Counting the levels of the Morse potential

In the continuum in three dimensions, H = −∇² + V(r) (ħ = 1, mass ½), with V(r) = 300(5e^(−2r) − 2e^(−r)). For E = −40 and −50, limit the number N(ℓ) of levels below E with angular momentum ℓ, and the total Σ(2ℓ + 1)N(ℓ).

Limits and their constants are rounded outwards to the digits shown (lower ones down, upper ones up), before being turned into whole counts. The tables' limits come from the printed numbers.

In t = ln r, N(ℓ) counts the levels of −d²/dt² − q below −λ², where λ = ℓ + ½ and q = r²(E − V). At E = −40, q = 20r²(−2 + 30e^(−r) − 75e^(−2r)), which peaks at r ≈ 1.8 and vanishes at 1.15 and 2.47. As q ≤ 59.11 ≤ 8.5², only ℓ ≤ 7 can count (Hardy). Each nodal interval needs its own share of ∫q₊^p dt, where q₊ = max(q, 0) (Bargmann for p = 1, otherwise Glaser–Martin–Grosse–Thirring):
∫q₊ dt ≈ 28.655, times 1/2, gives N ≤ 14.33/λ
∫q₊² dt ≈ 1330.4, times 3/16, gives N ≤ 249.5/λ³
∫q₊⁴ dt ≈ 3486700, times 945/8192, gives N ≤ 402300/λ⁷
Solvable wells in t, with y ∝ r^b, give both limits. Morse's c + A(2y − y²) has ⌈(√A − √(λ² − c))/|b| − ½⌉ levels. Pöschl and Teller's c + Ay/(1 + y)² has ⌈(√(A + b²/4) − 2√(λ² − c))/b − ½⌉ levels. A negative count means none. Interval arithmetic proves:
(a) Aimed at ℓ = 0, y = (r/1.8)^(5/4) allows q ≥ −263.96 + 320(2y − y²), so N ≥ ⌈13.810 − 4√(λ² + 263.96)/5⌉.
(b) Aimed at ℓ = 0, y = (r/1.8)⁸ allows q ≤ 0.09 + 324y/(1 + y)², so N ≤ ⌈1.805 − √(λ² − 0.09)/4⌉.
The table has the three integral limits that depend on λ, which are to be rounded down, and the lettered ones, which are to be rounded up. Then come the range that all the limits prove, and the true N from a validated node count.
ℓ | p=1 | p=2 | p=4 | (a) | (b) | proved | N
0 | 28.7 | 2000 | 51500000 | 0.80 | 1.71 | 1–2 | 1
1 | 9.56 | 73.93 | 23600 | 0.75 | 1.44 | 1–2 | 1
2 | 5.74 | 15.97 | 660 | 0.65 | 1.19 | 1–2 | 1
3 | 4.10 | 5.82 | 62.6 | 0.51 | 0.94 | 1 | 1
4 | 3.19 | 2.74 | 10.8 | 0.32 | 0.69 | 1 | 1
5 | 2.61 | 1.50 | 2.65 | 0.08 | 0.44 | 1 | 1
6 | 2.21 | 0.91 | 0.83 | −0.19 | 0.19 | 0 | 0
7 | 1.92 | 0.60 | 0.31 | −0.51 | −0.06 | 0 | 0
The total, 36, is bracketed by 1 + 3 + 5 + 7 + 9 + 11 = 36 and 2 + 6 + 10 + 7 + 9 + 11 = 45. For ℓ ≤ 7, Bargmann alone allows 198, and all the integrals 137.

At E = −50, q = 50r²(−1 + 12e^(−r) − 30e^(−2r)), which peaks at r ≈ 1.7 and vanishes at 1.27 and 2.13. As q ≤ 27.65 ≤ 5.5², only ℓ ≤ 4 can count. The integrals are about 9.3782, 205.335 and 118500, so N ≤ 4.690/λ, 38.51/λ³ and 13670/λ⁷.
(a) Aimed at ℓ = 0, y = (r/1.7)² allows q ≥ −112.64 + 140(2y − y²), so N ≥ ⌈5.416 − √(λ² + 112.64)/2⌉.
(b) Aimed at ℓ = 3, y = (r/1.7)⁸ allows q ≤ 112y/(1 + y)², so N ≤ ⌈0.915 − λ/4⌉.
(c) Aimed at ℓ = 0, y = (r/1.7)¹² allows q ≤ 0.01 + 164y/(1 + y)², so N ≤ ⌈0.679 − √(λ² − 0.01)/6⌉.
ℓ | p=1 | p=2 | p=4 | (a) | (b) | (c) | proved | N
0 | 9.38 | 309 | 1750000 | 0.10 | 0.79 | 0.60 | 1 | 1
1 | 3.13 | 11.5 | 801 | 0.05 | 0.54 | 0.43 | 1 | 1
2 | 1.88 | 2.47 | 22.4 | −0.04 | 0.29 | 0.27 | 0–1 | 1
3 | 1.34 | 0.90 | 2.13 | −0.18 | 0.04 | 0.10 | 0 | 0
4 | 1.05 | 0.43 | 0.37 | −0.35 | −0.21 | −0.07 | 0 | 0
The total, 9, is bracketed by 1 + 3 = 4 and 1 + 3 + 5 = 9.